Magnetization steps of spins 1 on a rectified hexagonal prism

All 18 sites have spin s = 1. H = Σ J Sᵢ·Sⱼ over 36 bonds:
J = 1 on the path 1–2–…–18, 1–3, 1–9, 1–10, 2–11, 2–14, 3–5, 4–8, 4–9, 5–7, 6–15, 6–16, 7–18, 8–18, 10–12, 11–14, 12–17, 13–15, 13–17, 16–18
Bound the lowest energy E(S) of each total spin. With M the total Sᶻ, which M are provably the ground state's in H − hM?

Bounds on E(S) are rounded outwards (lower ones down, upper ones up). Gaps come from the printed bounds.

The polarized state has E(18) = 36×1 = 36. A magnon Σ uᵢS⁻ᵢ lowers this by ε if εuᵢ = Σⱼ J sⱼ(uᵢ − uⱼ). Here Σⱼ J sⱼ is 4 on every site, which leads to ε(ε − 1)²(ε − 2)(ε − 3)⁴(ε − 4)(ε − 5)²(ε − 6)⁷ = 0. The largest ε is 6 (7-fold). With each spin split into 2s spins 1/2, magnons are bosons whose hard cores and SᶻSᶻ repulsion (J > 0) only raise the energy, so E(18 − k) ≥ 36 − 6k, and ε is the saturation field. A mode with this ε has u = 1 on {1,11} and −1 on {2,10}, and 0 elsewhere. Others live on {4,5,7,8} and {13,15,16,17}. No bond joins these sets, so the bound is attained for k ≤ 3, and M jumps by at least 3 at h = 6.

For S = 6, split H − 2M into solvable pieces and their symmetry images, whose minima add up to a lower bound. S(A) sums the spins on the sites A. M′ is a piece's own M:
  0.5 S(1,2,3)² − M′ is least at spin 0: 0.5×0 − 1×0 = 0 [12 images]
The pieces' fields total 2×1 = 2 on every site. Subtract the squares' s(s+1) terms, 36. The sum is −36, so at M = S, E(S) ≥ −36 + 2S.

A moment bound minimizes ⟨H⟩ requiring only ⟨O†O⟩ ≥ 0 for spin polynomials O of a given degree, and that S² acts as S(S+1) in the moments used. From degree 2 it also uses two facts about a sector's lowest state: ⟨[H, Sᵢ·Sⱼ×Sₖ]⟩ = 0, and ⟨[O, [H, O]]⟩ ≥ 0 for O = Σ c Sᵢ·Sⱼ. At S = 6 the sizes are 13 (<0.1 s) and 590 (2 s) moments. Certified bounds on E(S), with the pieces retuned for each S:
S | multiplets | magnons ≥ | pieces ≥ | degree 1 ≥ | degree 2 ≥ | trial ≤
17 | 17 | 30.000 | 30.000 | 14.999 | 29.356 | 30.000
16 | 153 | 24.000 | 24.000 | 9.333 | 23.055 | 24.000
15 | 951 | 18.000 | 18.000 | 3.999 | 17.097 | 18.000
14 | 4539 | 12.000 | 12.000 | −1.001 | 11.485 | 12.440
13 | 17,595 | 6.000 | 6.000 | −5.667 | 6.223 | 7.496
12 | 57,324 | 0.000 | 0.000 | −10.001 | 1.313 | 2.741
11 | 160,548 | −6.000 | −4.000 | −14.001 | −3.239 | −1.666
10 | 392,598 | −12.000 | −8.000 | −17.667 | −7.430 | −5.875
9 | 847,382 | −18.000 | −12.000 | −21.001 | −11.256 | −9.583
8 | 1,626,322 | −24.000 | −16.000 | −24.001 | −14.712 | −13.136
7 | 2,787,966 | −30.000 | −20.000 | −26.667 | −17.790 | −16.150
6 | 4,276,350 | −36.000 | −24.000 | −29.001 | −20.469 | −19.119
5 | 5,860,206 | −42.000 | −26.000 | −31.001 | −22.724 | −20.826
4 | 7,131,024 | −48.000 | −28.000 | −32.667 | −24.550 | −22.512
3 | 7,596,144 | −54.000 | −30.000 | −34.001 | −25.964 | −23.801
2 | 6,857,307 | −60.000 | −32.000 | −35.001 | −26.976 | −24.907
1 | 4,805,595 | −66.000 | −34.000 | −35.667 | −27.613 | −25.662
0 | 1,730,787 | −72.000 | −36.000 | −36.001 | −27.907 | −26.106

Relative to the spectrum's width, about 36 + 26.106 = 62.106, the worst gaps to the trial energies are 74% for magnons (at S = 0), 16% for pieces (at S = 0), 24% for degree 1 (at S = 17) and 3.5% for degree 2 (at S = 3).

M = S is lowest wherever its trial energy − hS is below the lower bound − hS′ of every other spin S′. That proves no step below saturation.